Two bosons and an impurity in a one-dimensional trap

Two identical bosons A of mass 6 and an atom B of mass 1 move on a continuous line, each in a harmonic trap with ħ = ω = 1. Pairs repel by gδ(x − x′), with g(AA) = 3 and g(AB) = 1. E is the second level of odd parity of the internal motion, without the centre of mass's ½.

Bounds are rounded outwards (lower ones down, upper ones up). Gaps come from the printed numbers.

In mass-scaled coordinates this is a plane oscillator, where a pair of reduced mass μ makes a δ line of strength γ = g√μ: 3√3 = 5.1962 for AA and 1√(6/7) = 0.92582 for AB. Each ordering fills a wedge of angle φ, with cos²φ = 3 × (6/7)/6² = 1/14 (74.50°) for AAB and cos²φ = (6/7) × (6/7)/1² = 36/49 (31.00°) for ABA. Free levels are 2, 4, 4, 6, 6, 6, 8, 8, …, and hard cores on all three pairs give 3 + 180°/74.50° in AAB, so 4 ≤ E ≤ 5.417.

In the free states with (3, 0) and (1, 2) quanta along and across AA, √π V = 5.1962 × [[1, 0], [0, 1/2]] + 2 × 0.92582 × [[0.0927, −0.0944], [−0.0944, 0.2987]] ≈ [[5.368, −0.175], [−0.175, 3.151]], with eigenvalues 3.137 and 5.382, so first order estimates 4 + 3.137/√π = 5.770, beyond even the hard-core value.

Weinstein weakens each line by letting it act on only n Hermite modes. With G their free resolvent, each negative eigenvalue of 1/γ + G(ε) is a level lifted above ε. Take ε = 4.07 and the mode x exp(−x²/2), which leaves 2.57 for the motion across. On one line G = Γ(−1.035)/2Γ(−0.535) = −3.9605. Between lines whose directions differ by θ, √π G = Σⱼ C(2j, j) 4⁻ʲ cos²ʲ⁻¹θ (cos²θ − 2j sin²θ)/(2j + 2 − ε):
AA and AB, θ = 74.50°: √(1/14) × [−1/2.07 + (25/28)/0.07 − (153/1568)/1.93 − (55/6272)/3.93 − 0.000733/5.93 + …], so the whole series gives G = 1.8425
AB and the other AB, θ = 180° − 31.00°: −√(36/49) × [−1/2.07 − (5/49)/0.07 − (216/2401)/1.93 − (2430/16807)/3.93 − 0.150/5.93 + …], so G = 1.0186.
On AA and the normalized sum of the AB modes (whose coupling to AA gains √2), 1/γ + G = [[0.1925 − 3.9605, 2.6057], [2.6057, 1.0801 − 3.9605 + 1.0186]], with eigenvalues −5.59 and −0.040. Of three free levels under 4.07, one can stay, so E ≥ 4.07. At 4.12, [[−2.078, 1.474], [1.474, −0.470]] lifts one of three, too few.

Rayleigh–Ritz with polynomials in each wedge's polar coordinates gives upper bounds. Gaps are relative to the shift from 4, about 0.863.
n | trial functions | lower | upper | gap | time
1 | hard cores | 4.07 | 5.42 | 156% | 80 ms
2 | hard cores | 4.85 | 5.42 | 66% | 90 ms
4 | 40 | 4.86226 | 4.86285 | 0.068% | 0.11 s
8 | 84 | 4.862750 | 4.862819 | 0.0080% | 0.17 s
16 | 180 | 4.862808 | 4.862819 | 0.0013% | 0.33 s
32 | 288 | 4.8628170 | 4.8628188 | 0.00021% | 0.91 s
So 4.8628170 ≤ E ≤ 4.8628188. Eight modes give 4.044 without AA (whose trial ⟨V⟩ is 0.228) and 4.709 without AB (whose trial ⟨V⟩ is 0.075).

The same methods enclose the other low levels of this symmetry.
level | free | bounds (lower at n = 8) | all cores hard
lowest | 2 | [2.920354, 2.920374] | 1 + 180°/74.50° ≈ 3.416 in AAB
third | 4 | [5.043639, 5.043640] | 1 + 360°/74.50° ≈ 5.832 in AAB
fourth | 6 | [6.81631, 6.81648] | 5 + 180°/74.50° ≈ 7.416 in AAB
fifth | 6 | [6.998059, 6.998063] | 3 + 360°/74.50° ≈ 7.832 in AAB
sixth | 6 | [7.116763, 7.116770] | 1 + 540°/74.50° ≈ 8.248 in AAB

Scaling all couplings:
g(AA), g(AB) | lower at n = 16 | upper
0.3, 0.1 | 4.1693349 | 4.1693350
1.5, 0.5 | 4.6264178 | 4.6264210
6, 2 | 5.046959 | 5.046981
30, 10 | 5.305920 | 5.305970